Casimir inequalities for a spin-(½, 5/2, ½) Heisenberg strip with three sites, two triangles and one square per cell

Each cell n ∈ ℤ has spins aₙ, bₙ and cₙ of lengths ½, 5/2 and ½ (ħ = 1), and

H = Σₙ [aₙ·bₙ + aₙ·cₙ + cₙ·aₙ₊₂ + aₙ·bₙ₊₁ + bₙ·aₙ₊₁ + bₙ·bₙ₊₁].

Bound the ground-state energy per cell, e, in exact rationals by adding angular momenta.

Bounds and percentage ranges are rounded outwards (lower ends down, upper ends up), but a fraction's decimal after ≈ is rounded to the nearest. The gap and percentages come from the printed bounds.

Averaged over n, let x = ⟨aₙ·bₙ⟩, y = ⟨aₙ·cₙ + cₙ·aₙ₊₂⟩/2, z = ⟨aₙ·bₙ₊₁ + bₙ·aₙ₊₁⟩/2 and u = ⟨bₙ·bₙ₊₁⟩, so that e = x + 2y + 2z + u. A block here is two groups of spins, with one coupling inside each and one between them. The pairs in a group of total length A add up to [A(A + 1) − Σs(s + 1)]/2, and groups of lengths A ≥ B have a scalar product in [−B(A + 1), AB]. A block's lowest level, averaged over its images under the lattice's symmetries, is a linear inequality on the means, and a linear program combines these.

Single bonds give x ≥ −7/4, y ≥ −3/4, z ≥ −7/4 and u ≥ −35/4, so e ≥ −7/4 − 3/2 − 7/2 − 35/4 = −31/2 = −15.5.

Blocks of three spins:
- With b₁ + b₂ of length 0, 1, 2, 3, 4 or 5, 4 a₂·(b₁ + b₂) + b₁·b₂ is at least −35/4, −47/4, −47/4, −43/4, −35/4 or −23/4, so 4x + 4z + u ≥ −47/4 (the last optimum had −91/4).
- c₁·(a₁ + a₃) ≥ −½×(1 + 1), so y ≥ −1/2 (was −3/4).
- a₂·(b₁ + b₃) ≥ −½×(5 + 1), so z ≥ −3/2 (was −7/4).
- b₂·(b₁ + b₃) ≥ −5/2×(5 + 1), so u ≥ −15/2 (was −35/4).
Then e = (1/4)(4x + 4z + u) + 2y + z + (3/4)u ≥ −47/16 − 1 − 3/2 − 45/8 = −177/16 = −11.0625. An optimal point is x = 7/16, y = −1/2, z = −3/2, u = −15/2.

Blocks of four spins:
- With a₂ + b₂ of length 2 or 3, (b₁ + b₃)·(a₂ + b₂) + 2 a₂·b₂ is at least −12 − 7/2 = −31/2 or −18 + 5/2 = −31/2, so x + z + u ≥ −31/4 (was −137/16).
- a₃·(c₁ + b₂ + c₃) ≥ −½×(7/2 + 1), so 2y + z ≥ −9/4 (was −5/2).
Then e = (x + z + u) + (2y + z) ≥ −31/4 − 9/4 = −10. An optimal point is x = −1/12, y = −1/2, z = −5/4, u = −77/12. Such blocks of five or six gain nothing in x, y, z and u alone.

Bring in the uncoupled p = ⟨aₙ·bₙ₊₂ + bₙ·aₙ₊₂⟩/2, q = ⟨aₙ·aₙ₊₂⟩ and r = ⟨bₙ·bₙ₊₂⟩, which must cancel in the end:
- With a₁ + b₁ + a₃ + b₃ of length 0, 1, 2, 3, 4, 5 or 6, 12 b₂·(a₁ + b₁ + a₃ + b₃) + 5 (a₁·b₁ + a₁·a₃ + a₁·b₃ + b₁·a₃ + b₁·b₃ + a₃·b₃) is at least −95/2, −169/2, −233/2, −275/2, −295/2, −305/2 or −305/2, so 10x + 24z + 24u + 10p + 5q + 5r ≥ −305/2.
- Of the 12 choices of length for b₁ + a₃ + b₃ and a₁ + b₂, 66 (a₁ + b₂)·(b₁ + a₃ + b₃) + 24 (b₁·a₃ + b₁·b₃ + a₃·b₃) + 143 a₁·b₂ is least at (9/2, 2), (11/2, 2) and (11/2, 3), the first giving −726 + 78 − 1001/4 = −3593/4, so 90x + 209z + 132u + 90p + 66q + 24r ≥ −3593/4.
- With b₁ + b₂ + b₃ of length ½, 3/2, 5/2, 7/2, 9/2, 11/2, 13/2 or 15/2, 7 a₂·(b₁ + b₂ + b₃) + b₁·b₂ + b₁·b₃ + b₂·b₃ is at least −18, −20, −21, −21, −20, −18, −15 or −11, so 7x + 14z + 2u + r ≥ −21.
- With a₁ + b₁ and a₃ + b₃ of lengths (2, 2), (2, 3), (3, 2) or (3, 3), −3 (a₁ + b₁)·(a₃ + b₃) + 2 a₁·b₁ + 3 a₃·b₃ is at least −12 − 7/2 − 21/4 = −83/4, −18 − 7/2 + 15/4 = −71/4, −18 + 5/2 − 21/4 = −83/4 or −27 + 5/2 + 15/4 = −83/4, so 5x − 6p − 3q − 3r ≥ −83/4.
- a₁·a₃ ≤ ½×½, so q ≤ 1/4.
Then e = (69/2149)(10x + 24z + 24u + 10p + 5q + 5r) + (17/12894)(90x + 209z + 132u + 90p + 66q + 24r) + (17/614)(7x + 14z + 2u + r) + (45/614)(5x − 6p − 3q − 3r) + (799/921)y + (1043/1842)(2y + z) − (17/614)q ≥ −21045/4298 − 61081/51576 − 357/614 − 3735/2456 − 799/1842 − 3129/2456 − 17/2456 = −36463/3684 ≈ −9.8977. An optimal point is x = 767/1228, y = −1/2, z = −5/4, u = −12935/1842, p = 707/921, q = 1/4, r = 22739/3684.

All two-group blocks of up to six among nine consecutive spins (ordered a₁, b₁, c₁, a₂, …), with 18 unknowns, give e ≥ −39/4 = −9.75 from 9 inequalities, a separate certificate that is not printed. The uncoupled p, q and r were picked with hindsight, by trying subsets of the means in this program's certificate.

From above, take products of blocks in which two groups at full length are coupled to their least total spin. The projection theorem gives the moments, and a bond between blocks has their product. Periods of 1, 2 and 3 cells were searched.
- Single spins, repeated every two cells: point a₁, b₁, c₂ up and c₁, a₂, b₂ down. Then x = 5/4, y = −1/4, z = −5/4 and u = −25/4, so e ≤ −8.
- Pairs: nothing lower was found.
- Up to four spins: nothing lower was found.

Numerically, weighted clusters of 9 spins certify e ≥ −9.570 (0.4 s for the best cluster tried), and a matrix-product state of bond dimension 32 certifies e ≤ −9.197 (2 s). The gap between the rational bounds −39/4 (from all two-group blocks) and −8 is 1.75, about 19% of |e| ≈ 9.197. By the numerical bounds, the rational lower bound's own error is 10 to 32% of that gap.

The matrix-product state has x = 1.133, y = −0.341, z = −1.313, u = −7.022, p = 1.058, q = 0.217 and r = 5.725 (uncertified). Its excess over −36463/3684, which includes its own error, is the sum of each inequality's slack times its multiplier:

inequality | slack | multiplier | product
10x + 24z + 24u + 10p + 5q + 5r ≥ −305/2 | 4.080 | 69/2149 | 0.131
90x + 209z + 132u + 90p + 66q + 24r ≥ −3593/4 | 45.841 | 17/12894 | 0.060
7x + 14z + 2u + r ≥ −21 | 2.230 | 17/614 | 0.062
5x − 6p − 3q − 3r ≥ −83/4 | 2.241 | 45/614 | 0.164
y ≥ −1/2 | 0.159 | 799/921 | 0.138
2y + z ≥ −9/4 | 0.255 | 1043/1842 | 0.144
q ≤ 1/4 | 0.033 | 17/614 | 0.001

These products, from the rounded means, add up to 0.700.

With coupling J on the u bonds, e = x + 2y + 2z + Ju. Keep to coupled pairs. Other blocks then matter too, and give 10x + 10z + u ≥ −95/4, y + z ≥ −7/4, x + 2y + z ≥ −7/2, x + 2y + 2z ≥ −19/4, 8x + 8z + u ≥ −75/4 and 6x + 6z + u ≥ −59/4.

J | optimal x, y, z, u | e ≥
0 to 1/8 | −5/4, −1/2, −5/4, 5/4 | −19/4 + (5/4)J
1/8 to 1/6 | −3/4, −1/2, −5/4, −11/4 | −17/4 − (11/4)J
1/6 to 1/4 | −1/4, −1/2, −5/4, −23/4 | −15/4 − (23/4)J
1/4 to 1 | −1/12, −1/2, −5/4, −77/12 | −43/12 − (77/12)J
1 to 4 | 1, −1/2, −5/4, −15/2 | −5/2 − (15/2)J